Classical Heisenberg spins on the lattice of coupled ladders, with J₁, J₁′, J₂ and J₅

The infinite lattice of coupled ladders has sites (0,0), (3,0), repeated with periods (0,3) and (7,0), with metric R² = x² + y². Each site has a classical unit vector S in three dimensions, and H = Σ J Sᵢ·Sⱼ, counting each pair once, with couplings labelled by symmetry class.

class | R² | example | pairs per site
1 | 9 | (0,0) to (0,3) | 1
1′ | 9 | (0,0) to (3,0) | 1/2
2 | 16 | (−4,0) to (0,0) | 1/2
5 | 36 | (0,0) to (0,6) | 1

Bound the ground-state energy per site, E₀, for (J₁, J₁′, J₂, J₅) = (−12, −13, −4, 2), (20, −11, −10, 1), (12, −1, −7, 10) and (−20, −13, 9, 4).

Decimal bounds are rounded outwards (lower ones down, upper ones up). Gaps come from the printed bounds.

The Luttinger–Tisza method relaxes |S| = 1 on every site to ⟨|S|²⟩ = 1 on average. The energy is then a quadratic form in Fourier modes, so E₀ ≥ min λ(k), where λ is the lowest eigenvalue of Λ = ½ Σ J e^(ik·r), summed over the separations r from one sublattice to another. Here k·r = ux + vy, and the sublattices are those of (0,0) and (3,0). The nonzero upper entries are
Λ₁₁ = Λ₂₂ = J₁ cos 3v + J₅ cos 6v
Λ₁₂ = (1/2)J₁′ e^(3iu) + (1/2)J₂ e^(−4iu)

Symmetric points of the zone, with some exact eigenvalues, are:
k₁ = (0°, 0°): (2J₁ − J₁′ − J₂ + 2J₅)/2, (2J₁ + J₁′ + J₂ + 2J₅)/2
k₂ = (25.7°, 0°): (2J₁ + J₁′ − J₂ + 2J₅)/2, (2J₁ − J₁′ + J₂ + 2J₅)/2
k₃ = (0°, 60°): (2J₅ − 2J₁ − J₁′ − J₂)/2, (J₁′ + J₂ + 2J₅ − 2J₁)/2
k₄ = (25.7°, 60°): (J₁′ + 2J₅ − 2J₁ − J₂)/2, (J₂ + 2J₅ − 2J₁ − J₁′)/2

For (−12, −13, −4, 2), in terms of each class's mean C = ⟨Sᵢ·Sⱼ⟩, the energy per site is E = −12C₁ − (13/2)C₁′ − 2C₂ + 2C₅ ≥ −45/2. A squared sum of the spins a, b, c, … of a cluster is never negative, and averaging it over the cluster's symmetry images constrains these means. Brackets give the classes of its pairs. Elaborate squares can do better than simple ones, but are listed only where they match the best bound from λ.
On the straight row a (0,−3), b (0,0), c (0,3) [ab, bc in class 1; ac in 5], ⟨|a − 2b + c|²⟩ = 6 − 8C₁ + 2C₅, so L₁ = 3 − 4C₁ + C₅ ≥ 0. So E + 37/2 = 2L₁ + 4(1 − C₁) + (13/2)(1 − C₁′) + 2(1 − C₂) ≥ 0.
In floating point, λ = −37/2, −29/2, 11/2, 19/2 at the symmetric points. The least found is −37/2, at k₁.
Collinear spins at azimuth k·r + φ on the site at r (one φ for each sublattice), with k = (0°, 0°), φ = (0°, 0°), all at polar angle 90° (as whenever none is given), have C = (1, 1, 1, 1) and E = −37/2. So E₀ = −37/2. Relative to the size of the upper bound, the gaps were 22% (bonds) and 0 (squares).

For (20, −11, −10, 1), E = 20C₁ − (11/2)C₁′ − 5C₂ + C₅ ≥ −63/2.
On the sites of L₁, ⟨|a + 2b + c|²⟩ = 6 + 8C₁ + 2C₅, so L₂ = 3 + 4C₁ + C₅ ≥ 0. So E + 59/2 = L₂ + 16(1 + C₁) + (11/2)(1 − C₁′) + 5(1 − C₂) ≥ 0.
Here λ = 21/2, 41/2, −59/2, −39/2 at the symmetric points. The least found is −59/2, at k₃.
Collinear spins with k = (0°, 60°), φ = (0°, 0°) have C = (−1, 1, 1, 1) and E = −59/2. So E₀ = −59/2. The gaps were 6.8% (bonds) and 0 (squares). The lower bound used only ⟨|S|²⟩ = 1, so it holds for every mode. The uniform mode has eigenvalue 21/2, so at magnetization M, E ≥ −59/2 + 40M², and a field h ≥ 80, which adds −hM, saturates the spins.

For (12, −1, −7, 10), E = 12C₁ − (1/2)C₁′ − (7/2)C₂ + 10C₅ ≥ −26.
On the sites of L₁, L₃ = ⟨|a + b + c|²⟩ = 3 + 4C₁ + 2C₅ ≥ 0. So E + 17 = 3L₃ + (1/2)(1 − C₁′) + (7/2)(1 − C₂) + 4(1 + C₅) ≥ 0.
Here λ = 18, 19, −6, −5 at the symmetric points. The least found is −79/5, at k = (0°, 35.8°). A grid of N steps along each reciprocal period misses at most B(2π/N)²/8, where B sums bounds on Λ's second derivatives in those phases. With B = 5217/98, the grids N = 8, 64, 8192 (refined only where needed, in interval arithmetic) have the least λ = −14, −15.7981, −15.8000, and so prove E₀ ≥ −18.2, −15.863, −15.8001.
Coplanar spins with k = (0°, 35.8°), φ = (0°, 0°) have C = (−0.29904, 1, 1, −0.82115) and E ≤ −15.7999. So −15.8001 ≤ E₀ ≤ −15.7999. The gaps were 65% (bonds), 7.6% (squares) and 0.0013% (Luttinger–Tisza, all from the grid and rounding).

For (−20, −13, 9, 4), E = −20C₁ − (13/2)C₁′ + (9/2)C₂ + 4C₅ ≥ −35. Better, E + 27 = 4L₁ + 4(1 − C₁) + (13/2)(1 − C₁′) + (9/2)(1 + C₂) ≥ 0.
Here λ = −18, −27, 22, 13 at the symmetric points. The least found is −27, at k₂.
Nearly collinear spins with k = (25.7°, 0°), φ = (0°, −77.1°) have C = (1, 1, −0.999998, 1) and E ≤ −26.9999. So −27 ≤ E₀ ≤ −26.9999. The gaps were 30% (bonds) and 0.00037% (squares, at the level of rounding).